The one-dimensional exponential model of He

Two electrons on a continuous line repel by w(r) = exp(−r/3), in atomic units. A nucleus of charge 2 attracts each with v(x) = −2 exp(−|x|/3). E is the lowest singlet, and E′ the lowest triplet.

Bounds, including those on v, orbital energies and Onsager's cost, are rounded outwards (lower ones down, upper ones up). Gaps and the percentage recovered come from the printed numbers.

Cutting the line at ±12 with Neumann conditions can only lower E, and v ≥ −0.037 outside. With one or two electrons out there, their repulsion dropped and the rest bounded as below, the energy is at least −1.450 − 0.037 = −1.487 or −2 × 0.037 = −0.074. So a lower bound for |x| < 12 holds on the whole line, up to −1.487.

At the nucleus, v(0) = −2. Inside the cuts, orbitals 1 to 7 have energies of at least −1.450, −0.846, −0.538, −0.312, −0.170, −0.081, −0.030. Dropping w gives E ≥ −2 × 1.450 = −2.900.

Onsager: w is positive definite, so the two electrons with countercharge 1.4 at 0 have energy ≥ 0, self-terms included. In place of their repulsion, v becomes −0.6 exp(−|x|/3), at a cost of ½(2 + 1.4²)w(0) ≤ 1.980. The new levels inside the cuts give E ≥ −2 × 0.368 − 1.980 = −2.716, recovering 26% of w's effect (about 0.713).

A preliminary trial state gives E ≤ −2.18. Bazley's inequality w ≥ P[P(w + c)⁻¹P]⁻¹P − c holds for any projection P and shift c > 0. If P keeps the orbital products with energy under the cutoff −2.18 + c, all others stay at or above −2.18, and a finite matrix gives the bound. For the orbitals (1,1) alone, ⟨w⟩ ≈ 0.739 would become 1/1.175 − 0.15 ≈ 0.701 at c = 0.15. The cutoff −2.03 keeps (1,1) and (1,2), where 1/(w + 0.15) ≈ [[1.175, 0], [0, 1.331]]. From unrounded entries and orbital energies, H becomes [[−2.1983, 0], [0, −1.6939]], which gives −2.199. The best trial state's main configurations in the first eight orbitals have these uncertified weights.
orbitals | energy | in that matrix's lowest state | in the best trial state (hard-wall orbitals)
(1,1) | −2 × 1.450 = −2.900 | 1.0000 | 0.9674
(1,3) | −1.450 − 0.538 = −1.988 | left out | 0.0217
(2,2) | −2 × 0.846 = −1.692 | left out | 0.0087
(1,5) | −1.450 − 0.170 = −1.620 | left out | 0.0008
(2,4) | −0.846 − 0.312 = −1.158 | left out | 0.0004
(1,7) | −1.450 − 0.030 = −1.480 | left out | 0.0003
all others | – | under 0.0005 | 0.0007

Rayleigh–Ritz with walls at ±12 gives upper bounds, and gaps are relative to w's effect, 0.713.
c | cutoff | Neumann states | lower | upper | gap | time
0.15 | −2.03 | 2 | −2.199 | −2.160 | 5.5% | 20 ms
0.7 | −1.48 | 7 | −2.1891 | −2.1847 | 0.62% | 20 ms
1.5 | −0.68 | 23 | −2.1878 | −2.1864 | 0.20% | 30 ms
3 | 0.82 | 92 | −2.18738 | −2.18698 | 0.056% | 30 ms
10 | 7.82 | 431 | −2.187238 | −2.187207 | 0.0043% | 0.16 s
30 | 27.82 | 1368 | −2.1872281 | −2.1872232 | 0.00069% | 2.1 s
So −2.1872281 ≤ E ≤ −2.1872232. The trial state has ⟨w⟩ ≈ 0.678 and largest natural occupations 1.980, 0.019, 0.001, under 0.001.

The same method encloses the other state.
state | bound without w (inside the cuts) | main orbitals and weight | lower | upper | minus E
lowest triplet | −2.296 | (1,2), 95% | −1.8322549 | −1.8322515 | [0.3549683, 0.3549766]

Heavier nuclei give:
nuclear charge | E | E′ − E
3 | [−3.78287, −3.78284] | [0.59654, 0.59658]
4 | [−5.43275, −5.43272] | [0.81078, 0.81082]
6 | [−8.82090, −8.82087] | [1.18956, 1.18961]